Raising a lower bound a few Pauli strings at a time: 8 electrons in 8 orbitals of adenine with its N1–H12 bond stretched to 1.65 Å

Adenine (C₅H₅N₅, SMILES Nc1ncnc2[nH]cnc12, with its heavy atoms numbered from the left), with its N1–H12 bond stretched from 1.00 to 1.65 Å. Bond lengths in Å: N5–C6 1.33; C6–N7 1.36; N9–C10 1.37; C2–C10, C6–C10 1.41. We keep 8 electrons in 8 localized RHF/6-31G orbitals, and freeze the other 62. Filled in the mean field: 1 = σ(C6–N7), 2 = σ(N9–C10), 3 = σ(C6–C10), 4 = π(C2–C10–C6). Empty: 5 = π*(N5–C6–C10), 6 = σ*(C6–N7), 7 = σ*(N9–C10), 8 = σ*(C6–C10).

We keep only the states in which each of the orbital pairs (1, 6), (2, 7), (3, 8) and (4, 5) holds one up and one down electron. Each electron is then a qubit, which is 0 in the first orbital of its pair and 1 in the second. Qubits 1, 2, 3 and 4 are the pairs' up electrons, and 5, 6, 7 and 8 their down electrons. Leaving out states can only raise the energy, so a lower bound for these qubits is not one for the whole active space. In Pauli strings, with rounded coefficients in millihartree and without its constant or any very small terms, H is defined as the average of this sum and its image under the exchange of qubits 1 ↔ 5, 2 ↔ 6, 3 ↔ 7 and 4 ↔ 8:
75 X1 − 1192 Z1 + 7 X2 − 1150 Z2 + 161 X3 − 1162 Z3 − 83 X4 − 507 Z4 − 23 X1X2 − 4 X1Z2 + 5 Z1X2 + 2 Z1Z2 + 51 X1X3 − 2 Y1Y3 − 8 Z1X3 − 32 X1X4 − 9 X1Z4 + 2 Y1Y4 + 3 Z1X4 + 170 X1X5 − 37 X1Z5 + 17 Z1Z5 − 23 X1X6 − 4 X1Z6 + 5 Z1X6 + 2 Z1Z6 + 77 X1X7 − 3 X1Z7 − 17 Z1X7 − 53 X1X8 − 19 X1Z8 + 8 Z1X8 + 6 Z1Z8 + 50 X2X3 − 2 Y2Y3 + 5 Z2X3 − 37 X2X4 − 15 X2Z4 + 3 Y2Y4 − 3 Z2X4 − 4 Z2Z4 + 173 X2X6 + 14 X2Z6 + 15 Z2Z6 + 75 X2X7 + 6 X2Z7 + 11 Z2X7 − 63 X2X8 − 23 X2Z8 − 4 Z2X8 − 114 X3X4 − 69 X3Z4 + 15 Y3Y4 − 11 Z3Z4 + 151 X3X7 + 9 X3Z7 + 16 Z3Z7 − 162 X3X8 − 92 X3Z8 − 9 Z3X8 + 6 Z3Z8 + 75 X4X8 + 86 X4Z8 + 34 Z4Z8

E₀ is the lowest eigenvalue of this H. Its energy is linear in the moments, the expectation values of Pauli strings. As H is real, we can take the state to be real, so that strings with an odd number of Y's have moment zero. We also average the state over the exchange, so that a string and its image have the same moment. Minimizing ⟨H⟩ over all values of the moments that meet a chosen set of necessary conditions is a semidefinite program, and gives a lower bound (the moment or sum-of-squares hierarchy, or bootstrap).

The conditions that we impose are:
- Box bounds: every moment is within ±1.
- The square O†O has ⟨O†O⟩ ≥ 0 for every real combination O of the operators in a chosen basis, so that their moment matrix ⟨A†B⟩ is positive semidefinite. The basis can hold 1 and any string on one or two qubits, times i if it has an odd number of Y's. Products follow from X² = Y² = Z² = 1, XY = iZ, YZ = iX and ZX = iY. A moment enters the program when it first appears in H or in a condition, so a larger basis can bring new unknowns. So we test a candidate on the known part of its matrix, leaving out the operators whose products with it are new moments.

This H is small enough to diagonalize, so we do that first. To make a trial state, we take the main kets of the exact lowest state, and optimize and round their amplitudes. This trial state, which we don't normalize, gives an upper bound. Its kets give the qubits in order, with Z = 1 on 0 and Z = −1 on 1.
ψ = 200|00000000⟩ − 15|01000100⟩ − 14|10001000⟩ − 14|00010001⟩ − 12|00100010⟩ + 8|00010010⟩ + 8|00100001⟩ + 6|00110000⟩ + 6|00000011⟩ − 4|00010000⟩ − 4|00000001⟩ − 3|00101000⟩ + 3|00011000⟩ − 3|00100100⟩ + 3|00010100⟩ − 3|10000010⟩ − 3|01000010⟩ + 3|10000001⟩ + 3|01000001⟩ − |10100000⟩ − |01100000⟩ + |01010000⟩ + |11001100⟩ − |00001010⟩ + |10101010⟩ − |00000110⟩ + |01100110⟩ + |00110001⟩ + |10011001⟩ + |01010101⟩ + |00010011⟩ + |00110011⟩
Its energy is U ≈ −3981.600, and its correlation energy, counted from its first ket, is 54. By the gap we mean U minus the lower bound, and by a gain or loss a rise or fall of the lower bound. We also use E₀ to judge our progress and decide when to stop.

We start with these operators in the basis:
Basis: 1
The bound is then −6271.

At each step we look for single operators or small groups that would rule out the current minimizer, and shortlist them, mainly by cheap estimates that use ψ. We try each candidate by solving again, and keep the one that raises the bound most per operator. Those that we show or work through are picked afterwards: the winner, and a sample that favours large gains and violations. Choices are made before rounding, and ties or very near ties are broken arbitrarily. Gains, losses and computed bounds follow from the rounded gaps, so a very small gain or loss shows as zero. Moments, matrix entries, weights and other diagnostics are each rounded from unrounded values, so they can disagree in the last digits, or show as zero when small. Numbers are computed in floating point unless they are called proved. Proved bounds are rounded outwards, and the windows between them come from the printed numbers, as do percentages. By the minimizer we mean the optimal moments, taken near their analytic centre if they aren't unique.

The dual solution is a certificate: it writes ⟨H⟩ as the bound plus nonnegative terms, such as weighted squares. A term's slack is its value in ψ, so the slacks add up to the gap and show where the bound, or ψ, falls short. In a tight certificate, an operator's square can therefore have a large weight only if the operator nearly annihilates ψ. A certificate's split into squares isn't unique, so squares that we quote in different places can come from different splits.

Step 1. The gap is 2289. We try 13 candidates, and show 6.
Terms with most slack, taking at most one from each block: 161(1 + ⟨X3⟩) has 160; 162(1 − ⟨X3X8⟩) has 151.
The off-diagonal moments that lower the minimizer's energy most, relative to ψ, are ⟨X3⟩ = −1 (0.00 in ψ; coefficient 161 in ⟨H⟩, counting every term with this moment), ⟨X3X8⟩ = 1 (0.07 in ψ; coefficient −162 in ⟨H⟩), ⟨X2X6⟩ = −1 (−0.15 in ψ; coefficient 173 in ⟨H⟩) and ⟨X1X5⟩ = −1 (−0.14 in ψ; coefficient 170 in ⟨H⟩).
Gains from some candidates: X1, X4 and X7 → 315; X1, X1Z2 and X1Z5 → 86; X1, X1X4 and X1X7 → 315; X8, X1X8 and X5X8 → 157; X8, X3X8 and X5X8 → 315; X8, X5X8 and X7X8 → 268.
A larger group can help where its members can't. So when progress is slow, we may also add many of a block's operators at once, and repeatedly drop those that the certificate needs least. Of the groups along the way that are small enough for one step (never over 14) and keep over 15% of the gain that the pruning starts with, we take the one that gains most per operator. Blocks that lack fewer than four operators are left out. A dash means that the operators added gain too little to be worth pruning, or that pruning left no such group. The pruning starts from only 40 of the missing operators.
missing operators | group left by pruning | its gain | per operator
276 | X1, Z1, Z3, X1X3, Y1Y3, X1X4, X1X5, X1X6, X1X7, X1X8, X1Z8 | 1585 | 144
We keep X1, Z1, Z3, X1X3, Y1Y3, X1X4, X1X5, X1X6, X1X7, X1X8 and X1Z8.

In tables, O combines the new operators, and perhaps some already in the basis, so that its square has a negative average at the minimizer.

Step 2. The gap is 704. We try 29 candidates, and show 6.
Off the diagonal, the energy is lowered most by ⟨X2X6⟩ = −1 (−0.15 in ψ; coefficient 173 in ⟨H⟩), ⟨X4X8⟩ = −0.97 (−0.13 in ψ; coefficient 75 in ⟨H⟩), ⟨X3X8⟩ = 0.34 (0.07 in ψ; coefficient −162 in ⟨H⟩) and ⟨X2X8⟩ = 0.65 (0.03 in ψ; coefficient −63 in ⟨H⟩).
The minimizer has ⟨Z1Z8⟩ = −1 (0.97 in ψ), ⟨Z1⟩ = 0.96 and ⟨Z4⟩ = 0.99. For O = Z1 − Z1Z8 − 1,
⟨O†O⟩ = 3 − 2⟨Z4⟩ − 2⟨Z1⟩ + 2⟨Z1Z8⟩ = 3.00 − 1.98 − 1.92 − 2.00 = −2.90, against 1.0 in ψ.
Adding Z1Z8 would bring in the new moments ⟨Y1Y8⟩ and ⟨Z1Z3Z8⟩, and constrain ⟨Z1Z8⟩, whose box-bound term has slack 12. It gains 12.
Other candidates:
add | O | ⟨O†O⟩ | in ψ | gain
iY1 | iY1 − X1X4 − X1X8 | −2.9 | 2.6 | 85
Z2, Z6 | Z1 + Z2 + Z6 − 1 | −7.9 | 4.0 | 47
Z5 | Z1 + Z5 − 1 | −2.9 | 1.0 | 69
X1Z4 | X1 − X1Z4 − X1Z8 | −3.0 | 1.0 | 83
X1Z5 | X1X4 + X1Z5 + X1X8 | −2.9 | 2.6 | 74
We keep iY1. To see why iY1 and X1 go together, note that iY1|00000000⟩ = −X1|00000000⟩. So this ket of ψ is annihilated by iY1 + X1. Its square averages to 0.021 in ψ, against 1.0 for iY1 alone. The new certificate has iY1 in the square of Z1 − 0.53 X1 − 0.48 iY1 − 0.31 X1X5 − 0.95 + …, with weight 124, and its cross terms with iY1 supply all of the coefficient −37 of ⟨X1Z5⟩ in ⟨H⟩.

Step 3. The gap is 619. We try 30 candidates, and show 6.
Terms with most slack: 173(1 + ⟨X2X6⟩) has 147; the square of X1X4 − 0.72 X1X3 − 0.65 Y1Y3 + 0.61 X1X8 + … with weight 60 has 95; 34(1 + ⟨Z4Z8⟩) has 68.
The minimizer has ⟨Z1Z5⟩ = −1 (1.00 in ψ) and ⟨Z1⟩ = 0.96. For O = Z1 − Z1Z5 − 1,
⟨O†O⟩ = 3 − 4⟨Z1⟩ + 2⟨Z1Z5⟩ = 3.00 − 3.84 − 2.00 = −2.84, against 1.0 in ψ.
Adding Z1Z5 would bring in the new moments ⟨Y1Y5⟩ and ⟨Z1Z3Z5⟩, and constrain ⟨Z1Z5⟩, whose box-bound term has slack 34. It gains 33.
Other candidates:
add | O | ⟨O†O⟩ | in ψ | gain
X1Z2 | X1Z2 − 0.8 X1X4 + 0.8 X1X6 + 0.7 X1X7 | −3.5 | 2.7 | 44
X1Z4 | X1 − X1Z4 − X1Z8 | −2.9 | 1.0 | 88
iY1Z5 | X1 + iY1 − iY1Z5 | −2.8 | 1.0 | 33
iX1Y6 | X1X6 + 0.8 iX1Y6 − 0.6 X1X4 + 0.5 X1X7 | −0.72 | 0.59 | 45
X1Z6 | X1Z6 − 0.9 X1X4 − 0.8 X1X8 − 0.6 X1Z8 | −3.5 | 1.5 | 37
We keep X1Z4. Note that X1Z4|00000000⟩ = X1|00000000⟩. So this ket of ψ is annihilated by X1Z4 − X1. Its square averages to 0.033 in ψ, against 1.0 for X1Z4 alone. The new certificate has X1Z4 in the square of X1 − 0.93 X1Z4 − 0.18 X1X8 + 0.09 X1X6 + …, with weight 133, and its cross terms with X1Z4 supply all of the coefficient −23 of ⟨X2Z8⟩ in ⟨H⟩.

Step 4. The gap is 531. We try 29 candidates, and show 11.
(a) The minimizer has ⟨Z2X4⟩ = 1 (−0.04 in ψ; coefficient −3 in ⟨H⟩), ⟨Z2X8⟩ = 1 (−0.04 in ψ; coefficient −4 in ⟨H⟩) and ⟨X4X8⟩ = −0.97 (−0.13 in ψ; coefficient 75 in ⟨H⟩). For O = X1Z2 − X1X4 − X1X8,
⟨O†O⟩ = 3 − 2⟨Z2X4⟩ − 2⟨Z2X8⟩ + 2⟨X4X8⟩ = 3.00 − 2.00 − 2.00 − 1.94 = −2.94, against 2.9 in ψ.
Adding X1Z2 would bring in the new moments ⟨Z2Z8⟩ and ⟨X1Z2Z3⟩, and constrain ⟨X2Z6⟩, ⟨Z2⟩, ⟨Z2X7⟩, ⟨Z2X3⟩ and 5 more, whose box-bound terms have slack 14 + 14 + 11 + 5 + 19 = 63. It gains 52.
(b) The minimizer has ⟨Y1Y4⟩ = −1 (−0.01 in ψ; coefficient 2 in ⟨H⟩), ⟨Y3Y4⟩ = −1 (−0.07 in ψ; coefficient 15 in ⟨H⟩), ⟨Y1Y3⟩ = 0.02, ⟨X1X4⟩ = 0.01 and ⟨Z1Z4⟩ = 0.97. For O = Y1Y4 + 0.6 Y1Y3 + 0.6 X1X4 + 0.6,
⟨O†O⟩ = 2.08 + 1.2⟨Y3Y4⟩ − 1.2⟨Z1Z4⟩ + 1.2⟨Y1Y4⟩ + 0.72⟨Y1Y3⟩ + 0.72⟨X1X4⟩ = 2.08 − 1.20 − 1.16 − 1.20 + 0.01 + 0.01 = −1.46, against 0.83 in ψ.
Adding Y1Y4 would bring in the new moment ⟨Y1Z3Y4⟩, and constrain ⟨Y3Y4⟩ and ⟨Y1Y4⟩, whose box-bound terms have slack 14 + 2 = 16. It gains 75.
Gains from other candidates: Z2, Z6 and Z2Z6 → 46; Z5 → 34; Z6 and Z1Z6 → 8; X1X2 → 20; X1Z3 → 43; X1Z5 → 40; iX1Y6 → 48; X1Z6 → 38; iX1Y8 → 53.
We keep Y1Y4. Note that Y1Y4|00000000⟩ = −X1X4|00000000⟩. So this ket of ψ is annihilated by Y1Y4 + X1X4. Its square averages to 0.054 in ψ, against 1.0 for Y1Y4 alone. The new certificate has Y1Y4 in the square of X1X4 + 0.91 Y1Y4 + 0.38 X1X8 + 0.1 Y1Y3 + …, with weight 80, and its cross terms with Y1Y4 supply all of the coefficient 15 of ⟨Y3Y4⟩ in ⟨H⟩.

Step 5. The gap is 456. We try 29 candidates, and show 10.
(a) The minimizer has ⟨Z1Z6⟩ = −1 (0.98 in ψ), ⟨Z1Z8⟩ = 0.98 and ⟨Z2Z4⟩ = 1. For O = iY1 − X1Z6 + X1Z8,
⟨O†O⟩ = 3 + 2⟨Z1Z6⟩ − 2⟨Z1Z8⟩ − 2⟨Z2Z4⟩ = 3.00 − 2.00 − 1.96 − 2.00 = −2.96, against 1.1 in ψ.
Adding X1Z6 would bring in the new moments ⟨Z2Z8⟩ and ⟨X1Z3Z6⟩, and constrain ⟨Z2⟩, ⟨Z2X7⟩, ⟨Z2X3⟩, ⟨Z2X8⟩ and 4 more, whose box-bound terms have slack 14 + 11 + 5 + 4 + 15 = 49. It gains 44.
(b) The minimizer has ⟨Z1Z2⟩ = −1 (0.98 in ψ), ⟨Z1⟩ = 0.95 and ⟨Z2⟩ = 1. For O = X1 + iY1 − X1Z2,
⟨O†O⟩ = 3 − 2⟨Z1⟩ − 2⟨Z2⟩ + 2⟨Z1Z2⟩ = 3.00 − 1.90 − 2.00 − 2.00 = −2.90, against 1.0 in ψ.
Adding X1Z2 would bring in the new moments ⟨Z2Z8⟩ and ⟨X1Z2Z3⟩, and constrain ⟨X2Z6⟩, ⟨Z2⟩, ⟨Z2X7⟩, ⟨Z2X3⟩ and 5 more, whose box-bound terms have slack 14 + 14 + 11 + 5 + 19 = 63. It gains 57.
Gains from other candidates: X2, Z2 and Z6 → 74; X2 and Z6 → 36; Z2, Z6 and Z2Z6 → 46; Z8 → 12; Z1Z5 → 32; iY3Z6 → 11; Z3X6 → 11; Z3Z7 → 31.
We keep X1Z2. Note that X1Z2|00000000⟩ = X1|00000000⟩. So this ket of ψ is annihilated by X1Z2 − X1. Its square averages to 0.024 in ψ, against 1.0 for X1Z2 alone. The new certificate has X1Z2 in the square of X1 − X1Z2 − 0.012 X1X6 + …, with weight 577, and its cross terms with X1Z2 supply all of the coefficient 14 of ⟨X2Z6⟩ in ⟨H⟩.

Step 6. The gap is 399. We try 30 candidates, and show 9.
Off the diagonal, the energy is lowered most by ⟨X2X6⟩ = −1 (−0.15 in ψ; coefficient 173 in ⟨H⟩), ⟨X3X7⟩ = −0.31 (−0.11 in ψ; coefficient 151 in ⟨H⟩), ⟨X1X5⟩ = −0.28 (−0.14 in ψ; coefficient 170 in ⟨H⟩) and ⟨X2X3⟩ = −0.43 (0.00 in ψ; coefficient 50 in ⟨H⟩).
add | O | ⟨O†O⟩ | in ψ | gain
X2 | Z1 + 0.9 X2 − 0.8 | −1.6 | 0.87 | 10
Z2, iY2X6 | Z2 + 0.7 iY2X6 − 0.7 | −0.82 | 0.39 | 159
X6 | Z3 + 0.8 X6 − 0.8 | −1.5 | 0.70 | 7
X8 | Z3 − 0.7 X8 − 0.7 | −0.85 | 0.61 | 9
X1Z3 | X1Z3 + X1Z8 − 0.6 X1 − 0.6 X1Z4 | −3.3 | 0.66 | 41
X1Z5 | X1 − X1Z2 − X1Z5 | −2.9 | 1.0 | 44
X1Z7 | X1 − X1Z4 − X1Z7 | −2.9 | 1.0 | 32
Z3X6 | Z3 − Z3X6 − 1.2 | −2.3 | 1.1 | 7
iY3Z7 | Z3 + 0.7 iY3Z7 − 0.7 | −0.81 | 0.59 | 9
We keep Z2 and iY2X6. Note that Z2|00000000⟩ = |00000000⟩. So this ket of ψ is annihilated by Z2 − 1. Its square averages to 0.024 in ψ, against 1.0 for Z2 alone. The new certificate has Z2 in the square of Z2 + 0.16 iY2X6 − 1 + …, with weight 554, and its cross terms with Z2 supply all of the coefficient 173 of ⟨X2X6⟩ in ⟨H⟩.

Step 7. The gap is 240.2. We try 29 candidates, and show 8.
Terms with most slack: the square of X1X3 + 0.83 Y1Y3 − 0.7 X1X4 + 0.63 X1X7 + … with weight 85 has 53; 17(1 + ⟨Z1Z5⟩) has 34.
(a) The minimizer has ⟨Z1X2⟩ = −1 (0.00 in ψ; coefficient 5 in ⟨H⟩), ⟨X2⟩ = 0.44 (0.00 in ψ; coefficient 7 in ⟨H⟩) and ⟨Z1⟩ = 0.95. For O = X1 + 0.8 iY1 − 0.8 iY1X2,
⟨O†O⟩ = 2.28 − 1.6⟨Z1⟩ + 1.6⟨Z1X2⟩ − 1.28⟨X2⟩ = 2.28 − 1.52 − 1.60 − 0.56 = −1.40, against 0.70 in ψ.
Adding iY1X2 would bring in 9 new moments, and constrain ⟨Z1X2⟩, whose box-bound term has slack 5. It gains 9.2.
(b) The minimizer has ⟨Z1Z6⟩ = −1 (0.98 in ψ) and ⟨Z2⟩ = 0.99. For O = X1 − X1Z2 − X1Z5,
⟨O†O⟩ = 3 − 2⟨Z2⟩ − 2⟨Z1⟩ + 2⟨Z1Z6⟩ = 3.00 − 1.98 − 1.90 − 2.00 = −2.88, against 1.0 in ψ.
Adding X1Z5 would bring in the new moments ⟨X1Z2Z5⟩ and ⟨X1Z3Z5⟩, and constrain ⟨Z1Z5⟩, ⟨Z1X2⟩ and ⟨Z1Z6⟩, whose box-bound terms have slack 34 + 5 + 4 = 43. It gains 43.9.
Gains from other candidates: Z5 → 37.9; X1X2 → 17.4; X1Z3 → 41.0; Z1Z5 → 32.6; X1Z7 → 31.6; Z3Z8 → 11.8.
We keep X1Z5.

Step 8. The gap is 196.3. We try 29 candidates, and show 9.
Off the diagonal, the energy is lowered most by ⟨X3X7⟩ = −0.33 (−0.11 in ψ; coefficient 151 in ⟨H⟩), ⟨X1X5⟩ = −0.31 (−0.14 in ψ; coefficient 170 in ⟨H⟩), ⟨X3X8⟩ = 0.20 (0.07 in ψ; coefficient −162 in ⟨H⟩) and ⟨X4X8⟩ = −0.37 (−0.13 in ψ; coefficient 75 in ⟨H⟩).
add | O | ⟨O†O⟩ | in ψ | gain
Z4, Z7, Z4Z7 | Z4 + Z7 − Z4Z7 − 1 | −7.9 | 0.03 | 47.2
X1Z3 | X1Z3 + X1Z8 − 0.6 X1 − 0.6 X1Z2 | −3.3 | 0.68 | 39.0
iY1Z3, iY1Z8 | iY1 − iY1Z3 − iY1Z8 | −2.9 | 1.0 | 12.3
Z1Z3 | Z3 − 0.9 Z1Z3 + 0.4 X1X5 | −0.056 | 0.079 | 8.9
X1Z6 | X1 − X1Z2 − X1Z6 | −2.9 | 1.0 | 30.1
X1Z7 | X1 − X1Z4 − X1Z7 | −2.9 | 1.0 | 32.3
X3Z7 | X3Z7 − 0.7 X1X3 + 0.7 | −0.81 | 2.0 | 10.7
Z3Z7 | Z3 − Z3Z7 − 1 | −3.0 | 1.0 | 31.5
Z3Z8 | Z3 − Z3Z8 − 1 | −2.9 | 1.0 | 11.8
We keep X1Z3.

Step 9. The gap is 157.3. We try 29 candidates, and show 10.
(a) The minimizer has ⟨Z3Z7⟩ = −1 (0.99 in ψ) and ⟨Z3⟩ = 0.99. For O = Z3 + Z7 − 1,
⟨O†O⟩ = 3 + 2⟨Z3Z7⟩ − 4⟨Z3⟩ = 3.00 − 2.00 − 3.96 = −2.96, against 1.0 in ψ.
Adding Z7 would bring in 12 new moments, and constrain ⟨Z3Z7⟩, whose box-bound term has slack 32. It gains 34.4.
(b) The minimizer has ⟨Z2Z6⟩ = −1 (1.00 in ψ) and ⟨Z2⟩ = 0.99. For O = X1 − X1Z2 − X1Z6,
⟨O†O⟩ = 3 − 4⟨Z2⟩ + 2⟨Z2Z6⟩ = 3.00 − 3.96 − 2.00 = −2.96, against 1.0 in ψ.
Adding X1Z6 would bring in 4 new moments, and constrain ⟨Z2Z6⟩, whose box-bound term has slack 30. It gains 30.1.
Gains from other candidates: Z6 → 29.6; iY1Z2 and iY1Z6 → 30.0; iX1Y3 → 27.2; Z1Z3 and Z1Z7 → 41.6; iX1Y7 → 32.0; X1Z7 → 31.7; iX2Y4 → 3.0; Z3Z7 → 31.5.
We keep Z7.

Step 10. The gap is 122.9. We try 29 candidates, and show 11.
Terms with most slack: the square of X1X3 + 0.83 Y1Y3 − 0.7 X1X4 + 0.62 X1X7 + … with weight 89 has 52; 15(1 + ⟨Z2Z6⟩) has 30.
(a) The minimizer has ⟨X2X3⟩ = −0.39 (0.00 in ψ; coefficient 50 in ⟨H⟩), ⟨X3X7⟩ = −0.32 (−0.11 in ψ; coefficient 151 in ⟨H⟩), ⟨Z3⟩ = 0.99 and ⟨X2X7⟩ = 0.01. For O = X1X7 + 0.9 iX1Y7 + 0.4 X1X6 + 0.3 X1X3,
⟨O†O⟩ = 2.06 − 1.8⟨Z3⟩ + 0.8⟨X2X3⟩ + 0.6⟨X3X7⟩ + 0.24⟨X2X7⟩ = 2.06 − 1.78 − 0.31 − 0.19 + 0.00 = −0.22, against 0.21 in ψ.
Adding iX1Y7 would bring in 4 new moments. It gains 30.8.
(b) The minimizer has ⟨Z2Z6⟩ = −1 (1.00 in ψ) and ⟨Z2⟩ = 0.99. For O = X1 − X1Z2 − X1Z6,
⟨O†O⟩ = 3 − 4⟨Z2⟩ + 2⟨Z2Z6⟩ = 3.00 − 3.96 − 2.00 = −2.96, against 1.0 in ψ.
Adding X1Z6 would bring in 4 new moments. It gains 29.9.
Gains from other candidates: Z6 → 29.6; Y1Y2 → 5.0; Z1Z3 → 7.1; Y1Y6 → 4.9; iY2X3 → 4.4; X2X6, iX2Y6 and Y2Y6 → 36.9; Z2Z6 → 30.6; Z2Z7 and Z6Z7 → 29.8; iX3Y7 → 8.0.
We keep iX1Y7.

Step 11. The gap is 92.1. We try 29 candidates, and show 9.
Terms with most slack: the square of X1X3 − 0.91 X1X4 + 0.77 Y1Y3 + 0.73 X1X6 + … with weight 49 has 36; 15(1 + ⟨Z2Z6⟩) has 30.
Off the diagonal, the energy is lowered most by ⟨X2X7⟩ = −0.28 (−0.03 in ψ; coefficient 75 in ⟨H⟩), ⟨X1X5⟩ = −0.21 (−0.14 in ψ; coefficient 170 in ⟨H⟩) and ⟨X1X2⟩ = 0.54 (0.00 in ψ; coefficient −23 in ⟨H⟩).
add | O | ⟨O†O⟩ | in ψ | gain
Z6 | Z2 + Z6 − 1 | −3.0 | 1.0 | 29.4
X1X2 | Z2 + 0.5 X1X2 − 1.1 | −0.31 | 0.29 | 28.8
Z1Z2, Z1Z6 | Z1 − Z1Z2 − Z1Z6 | −3.0 | 1.0 | 29.5
iX1Y6 | iX1Y6 + 0.7 X1X6 − 0.7 iX1Y7 | −0.80 | 0.58 | 25.8
X1Z6 | X1 − X1Z2 − X1Z6 | −3.0 | 1.0 | 30.6
iX2Y4 | Z2 − 0.7 iX2Y4 − 0.7 | −0.80 | 0.58 | 3.0
Y2Y4 | Z2 − Y2Y4 − 1.4 | −1.6 | 1.2 | 3.0
Z2Z6 | Z2 − Z2Z6 − 1 | −3.0 | 1.0 | 30.4
iY3X5 | X1X3 + 0.9 Y1Y3 + 0.4 X1X6 − 0.3 iY3X5 − 0.2 X1X5 − 0.2 X1X8 | −0.056 | 0.26 | 4.3
We keep X1Z6. The new certificate has X1Z6 in the square of X1 + 0.82 X1X7 + 0.8 iX1Y7 − 0.56 X1Z6 + …, with weight 27.

If a square averages to −v at the minimizer, forcing it up to zero should raise the bound by about kv²/2, where k is its stiffness. A new operator often gains more than that, since it allows other squares too. One extra solve gives the stiffness of every square: 1/k = gᵀ(∇²Φ)⁻¹g, where g is the gradient of that average with respect to the independent moments, and Φ = −μ Σ log det is the interior-point solver's barrier, summed over the blocks and scalar inequalities, at the central path's point with μ = gap/200. These estimates can be a poor guide, so we leave them out at steps where box bounds account for much of the gap, and out of a step's table, or its set of worked examples, if that has an estimate far above the gap.

Step 12. The gap is 61.5. We try 29 candidates, and show 11.
(a) The minimizer has ⟨Y2Y3⟩ = 1 (0.02 in ψ; coefficient −2 in ⟨H⟩) and ⟨Z2⟩ = 0.99. For O = iX1Y6 + 0.7 X1X6 − 0.7 iX1Y7,
⟨O†O⟩ = 1.98 − 1.4⟨Z2⟩ − 1.4⟨Y2Y3⟩ = 1.98 − 1.39 − 1.40 = −0.81, against 0.58 in ψ.
Adding iX1Y6 would bring in the new moments ⟨Y1Y6⟩, ⟨Z1Y3Y6⟩ and ⟨Z1Y4Y6⟩, and give the enlarged matrix the lowest eigenvalue −0.66, whose eigenvector's square has stiffness 34, which suggests a gain of 7.4. It gains 24.1.
(b) The minimizer has ⟨X1X2⟩ = 0.56 (0.00 in ψ; coefficient −23 in ⟨H⟩). For O = Z2 + 0.6 X1X2 − 1.1,
⟨O†O⟩ = 2.57 − 2.2⟨Z2⟩ − 1.32⟨X1X2⟩ = 2.57 − 2.18 − 0.74 = −0.35, against 0.40 in ψ.
Adding X1X2 would bring in the new moments ⟨X2Z3⟩, ⟨X1X2Z3⟩ and ⟨X1X2Z7⟩, and give eigenvalue −0.26 and stiffness 270, so we expect 9.1. It gains 27.6.
Gains from other candidates: iX1Y2 and iX1Y4 → 24.9; Y1Y2 → 4.9; iY1Z3 → 4.5; Y1Y6 and Y1Y8 → 13.1; X2X3, iY2X3 and iX3Y4 → 11.3; iY2X3 → 2.0; X2X7 → 4.0; X5Z7 → 2.7; Y6Y7 → 1.8.
We keep X1X2.

Step 13. The gap is 33.9. We try 29 candidates, and show 9.
(a) The minimizer has ⟨Z3X8⟩ = 0.10 (−0.04 in ψ; coefficient −9 in ⟨H⟩), ⟨Z2X4⟩ = −0.11 (−0.04 in ψ; coefficient −3 in ⟨H⟩), ⟨Z4⟩ = 0.97 and ⟨Z2Z7⟩ = 0.97. For O = X1Z6 + X1X8 − 0.9 X1Z3 + 0.9 iX1Y8,
⟨O†O⟩ = 3.62 + 2⟨Z2X4⟩ − 1.8⟨Z2Z7⟩ − 1.8⟨Z3X8⟩ − 1.8⟨Z4⟩ = 3.62 − 0.22 − 1.75 − 0.18 − 1.75 = −0.28, against 0.087 in ψ.
Adding iX1Y8 would bring in 4 new moments, and give eigenvalue −0.13 and stiffness 490, so we expect 4.1. It gains 16.6.
(b) The minimizer has ⟨Y2Y3⟩ = 1 (0.02 in ψ; coefficient −2 in ⟨H⟩) and ⟨Z1Z2⟩ = 0.96. For O = Y1Y2 + 0.7 X1X2 − 0.7 Y1Y3,
⟨O†O⟩ = 1.98 − 1.4⟨Z1Z2⟩ − 1.4⟨Y2Y3⟩ = 1.98 − 1.34 − 1.40 = −0.76, against 0.59 in ψ.
Adding Y1Y2 would bring in 4 new moments, and give eigenvalue −0.88 and stiffness 57, so we expect 22. It gains 6.7.
Gains from other candidates: iX1Y2 and iX1Y4 → 24.9; iY1Z4 → 9.0; Z1X5 → 6.0; iX1Y6 → 11.2; Y1Y6 → 2.1; iX2Y4, iY2X4 and iY3X4 → 4.7; Z2Z6 → 1.6.
We keep iX1Y8.

Step 14. The gap is 17.29. We try 29 candidates, and show 8.
Off the diagonal, the energy is lowered most by ⟨X2X8⟩ = 0.12 (0.03 in ψ; coefficient −63 in ⟨H⟩), ⟨X2Z6⟩ = −0.23 (0.00 in ψ; coefficient 14 in ⟨H⟩) and ⟨Y2Y4⟩ = −1 (−0.01 in ψ; coefficient 3 in ⟨H⟩).
add | O | ⟨O†O⟩ | in ψ | gain
X5 | iY1 + X1Z2 − X1Z5 + X1Z6 + 0.3 X5 | −0.088 | 0.10 | 0.45
Y1Y2 | Y1Y2 + 0.6 X1X2 − 0.6 Y1Y3 + 0.6 Y1Y4 | −1.4 | 0.93 | 6.93
iX1Y6 | iX1Y6 + 0.6 X1X6 − 0.6 iX1Y7 + 0.6 iX1Y8 | −1.5 | 0.91 | 11.52
iX2Y3 | Z2 + 0.7 iX2Y3 − 0.7 | −0.80 | 0.58 | 1.99
X2Z6 | Z2 − 0.2 X2Z6 + 0.2 iY2X6 − 1 | −0.050 | 0.045 | 1.35
iY2Z6 | Z2 + 0.2 iY2X6 + 0.2 iY2Z6 − 1 | −0.050 | 0.045 | 1.35
iY3X6 | iY2X6 − iY3X6 + 0.9 Z2 − 0.8 Z3 | −0.32 | 1.7 | 1.96
Z3Z7 | Z3 + Z7 − Z3Z7 − 1 | −0.13 | 0.057 | 0.40
We keep iX1Y6.

Step 15. The gap is 5.77. We try 30 candidates, and show 7.
Off the diagonal, the energy is lowered most by ⟨X4X8⟩ = −0.17 (−0.13 in ψ; coefficient 75 in ⟨H⟩), ⟨X3X8⟩ = 0.084 (0.070 in ψ; coefficient −162 in ⟨H⟩), ⟨X1X5⟩ = −0.149 (−0.138 in ψ; coefficient 170 in ⟨H⟩) and ⟨X3X7⟩ = −0.123 (−0.114 in ψ; coefficient 151 in ⟨H⟩).
add | lowest eigenvector of the enlarged matrix | eigenvalue −v | eigenvector's square in ψ | k | kv²/2 | gain
Z5 | 0.6 Z1 + 0.6 Z5 − 0.3 Z7 − 0.3 + … | −0.028 | 0.0084 | 3200 | 1.3 | 0.74
iX1Y2 | 0.6 X1X2 + 0.5 iX1Y2 + 0.4 Z3 − 0.4 X1Z3 + … | −0.077 | 0.0086 | 5.7 | 0.02 | 0.05
iY1X2 | 0.6 X1X2 + 0.5 iY1X2 + 0.4 Z3 − 0.4 Z7 + … | −0.056 | 0.013 | 3.6 | 0.01 | 0.00
Y1Y8 | 0.8 iX1Y8 + 0.6 X1X8 − 0.2 Y1Y8 + 0.1 X1X4 + … | −0.0019 | 0.0020 | 15000 | 0.03 | 0.05
Z2Z6 | 0.8 Z2 − 0.4 Z2Z6 + 0.1 iY2X6 − 0.4 + … | −0.016 | 0.0011 | 21000 | 2.7 | 0.70
Z3X5 | 0.7 X1 + 0.5 iY1 − 0.5 X1Z5 + 0.1 Z3X5 + … | −0.018 | 0.0029 | 9600 | 1.6 | 0.56
X4X5 | 0.7 Y1Y4 + 0.7 X1X4 − 0.1 iX1Y8 + 0.1 X4X5 + … | −0.0090 | 0.0039 | 740 | 0.03 | 0.02
We keep Z5.

Step 16. The gap is 5.03. We try 30 candidates, and show 7.
Terms with most slack: the square of X1X8 + 0.92 iX1Y8 − 0.84 X1X7 − 0.82 X1 + … with weight 90 has 1.8.
add | eigenvector | −v | in ψ | k | kv²/2 | gain
Z6, Z2Z6 | 0.5 Z2 + 0.5 Z6 − 0.5 Z2Z6 − 0.5 + … | −0.026 | 0.022 | 4900 | 1.7 | 0.70
iX1Y2 | 0.6 X1X2 + 0.5 iX1Y2 + 0.4 Z3 − 0.3 X1Z3 + … | −0.076 | 0.0083 | 6.1 | 0.02 | 0.06
iY1X2 | 0.6 X1X2 + 0.5 iY1X2 + 0.5 Z3 − 0.4 Z7 + … | −0.057 | 0.013 | 4.1 | 0.01 | 0.01
Y1Y5 | 0.5 Y1Y5 + 0.5 X1X5 − 0.4 iX1Y7 − 0.4 X1X7 + … | −0.022 | 0.0015 | 140 | 0.03 | 0.02
Z2Z6 | 0.8 Z2 − 0.4 Z2Z6 + 0.1 iY2X6 − 0.4 + … | −0.016 | 0.0011 | 21000 | 2.7 | 0.70
X3X7 | 0.4 Z7 + 0.4 Z3 − 0.1 X3X7 − 0.8 + … | −0.010 | 0.0054 | 19000 | 1.0 | 0.44
Z3Z7 | 0.5 Z7 − 0.5 Z3Z7 + 0.5 Z3 − 0.5 + … | −0.030 | 0.015 | 4200 | 1.9 | 0.43
We keep Z2Z6.

With 27 operators added, the bound is −3985.93 and the gap is 4.33. We stop here to keep the program small.

To see which of the first 15 choices still matter, we take each out of the final basis in turn:
operators | gain when added | loss if removed now
X1, Z1, Z3, X1X3, Y1Y3, X1X4, X1X5, X1X6, X1X7, X1X8, X1Z8 | 1585 | 1782
iY1 | 85 | 0.83
X1Z4 | 88 | 70.2
Y1Y4 | 75 | 2.07
X1Z2 | 57 | 0.26
Z2, iY2X6 | 159 | 0.78
X1Z5 | 43.9 | 0.67
X1Z3 | 39.0 | 35.9
Z7 | 34.4 | 31.3
iX1Y7 | 30.8 | 34.7
X1Z6 | 30.6 | 0.11
X1X2 | 27.6 | 15.03
iX1Y8 | 16.6 | 15.62
iX1Y6 | 11.52 | 10.89
Z5 | 0.74 | 0.74

The sum-of-squares certificate for the conditions that we chose, rounded to rational numbers and verified in exact arithmetic, proves E₀ ≥ −3985.94. These are some of its main squares:
weight | operator | slack
562 | Z1 − 0.15 X1X5 + 0.03 X1Z5 − 1.04 + … | 0.32
550 | X1X7 + 0.98 iX1Y7 + 0.14 X1X3 + 0.12 X1 + … | 0.59
545 | X1X6 + 0.99 iX1Y6 + 0.15 X1X2 − 0.04 X1X4 + … | 0.34
186 | X1X8 + 0.99 iX1Y8 − 0.29 X1 + 0.18 X1Z8 + … | 0.83
53 | X1 − 0.49 X1Z8 − 0.34 X1Z4 − 0.19 X1Z3 + … | 1.06
36 | Z2 − 0.42 Z2Z6 + 0.15 iY2X6 − 0.6 + … | 0.05

With the trial state, we have proved −3985.94 ≤ E₀ ≤ −3981.60, a window of 4.34, or 8.0% of ψ's correlation energy. Our earlier diagonalization gave E₀ ≈ −3982.54, so the lower bound is off by 3.40 and the upper by 0.94.